A particle in an octomino

A · · B
C · · D
E F G H

A to H are unit squares. Bound the lowest eigenvalue λ of the continuum −∇² in the lettered region, with ψ = 0 on its walls. Then bound the probabilities of some well-occupied squares.

Bounds, including those on probabilities, are rounded outwards (lower ones down, upper ones up). Gaps and the probabilities' ranges come from the printed bounds.

Enlarging the region lowers λ, so the enclosing 4×3 box gives λ ≥ π²(1/16 + 1/9) ≥ 1.713. Rounding it into a disc of the same area 8 also lowers it (Faber–Krahn), so λ ≥ 2.4048²π/8 ≥ 2.271. Along a wall-to-wall chord of length ℓ, the kinetic energy is at least π²/ℓ² per unit probability. Summed over the axis-parallel chords through a point, 1/ℓ² is 1/16 + 1/9 = 25/144 in E and H; 1/16 + 1 = 17/16 in F and G; 1/9 + 1 = 10/9 in A, B, C and D. So λ ≥ 25π²/144 ≥ 1.713.

The inscribed 4×1 rectangle EFGH gives λ ≤ 17π²/16 ≤ 10.49. A better trial state mixes the normalized ground states of three rectangles, each extended by zero: u₁ on EFGH (4×1, level 10.49), u₂ on ACE (1×3, level 10.97) and u₃ on BDH (1×3, level 10.97). Where they overlap, (∫uᵢuⱼ, ∫∇uᵢ·∇uⱼ) is (0.0859, 0.148) for u₁u₂ and u₁u₃. These are rounded to the safe side, and ψ = 5u₁ + 3u₂ + 3u₃ has ∫ψ² ≥ 48.154 and ∫|∇ψ|² ≤ 468.59, so λ ≤ 9.732.

Hersch's method gives each shared edge its own number p, and adds p∫ψ² over that edge to the energy on one side and −p∫ψ² on the other, which changes nothing in total. Each square then separates into intervals with these Robin coefficients at their ends (∞ at walls), and λ is at least the lowest square's level. The table gives each interval's two coefficients and its ground state, with rounded constants and coordinates measured within the square, and adds up the exact levels, each rounded down.

square | x ends: ground state | y ends: ground state | level ≥
A | (∞, ∞): sin(πx) | (−1.4, ∞): sinh(1.14(1−y)) | 9.86 − 1.31 = 8.55
B | (∞, ∞): sin(πx) | (−1.4, ∞): sinh(1.14(1−y)) | 9.86 − 1.31 = 8.55
C | (∞, ∞): sin(πx) | (−1.2, 1.4): sinh(1.18(1−y) + 1.2) | 9.86 − 1.40 = 8.46
D | (∞, ∞): sin(πx) | (−1.2, 1.4): sinh(1.18(1−y) + 1.2) | 9.86 − 1.40 = 8.46
E | (∞, 1): sin(2.03x) | (∞, 1.2): sin(2.09y) | 4.11 + 4.37 = 8.48
F | (−1, 0): cosh(1.20(1−x)) | (∞, ∞): sin(πy) | −1.44 + 9.86 = 8.42
G | (0, −1): cosh(1.20x) | (∞, ∞): sin(πy) | −1.44 + 9.86 = 8.42
H | (1, ∞): sin(2.03(1−x)) | (∞, 1.2): sin(2.09y) | 4.11 + 4.37 = 8.48

Hence λ ≥ 8.42, set by F and G. Subdividing tightens this. Each row below uses the optimal p on its grid for the lower bound, and Rayleigh–Ritz with piecewise biquadratic functions for the upper one. Graded parts grow as 1:3:5:… from both ends.

parts per side | numbers p | functions | lower | upper | gap/upper | time
1 | 7 | 15 | 8.46 | 9.31 | 9.1% | 7 ms
2 equal | 46 | 93 | 8.65 | 9.17 | 5.7% | 10 ms
4 equal | 220 | 441 | 8.86 | 9.10 | 2.6% | 30 ms
8 equal | 952 | 1905 | 8.97 | 9.08 | 1.2% | 90 ms
8 graded | 952 | 1905 | 9.020 | 9.071 | 0.56% | 90 ms
16 graded | 3952 | 7905 | 9.054 | 9.069 | 0.17% | 0.5 s

The certificate's 8.42 closes 90% of the gap between Faber–Krahn's 2.271 and the upper bound 9.069.

Add a potential ±v where the ground state has probability P. As a trial state it gives λ(±v) ≤ λ ± vP, so with λ ≤ 9.069, Hersch's lower bounds on λ(+v) and λ(−v) confine P.

place | v | λ(+v) ≥ | λ(−v) ≥ | proved range of P | best trial state
E | 0.5 | 9.119 | 8.880 | 10.0% to 37.8% | 23.0%
F | 0.5 | 9.114 | 8.947 | 9.0% to 24.4% | 16.6%
C | 0.5 | 9.081 | 8.981 | 2.4% to 17.6% | 9.6%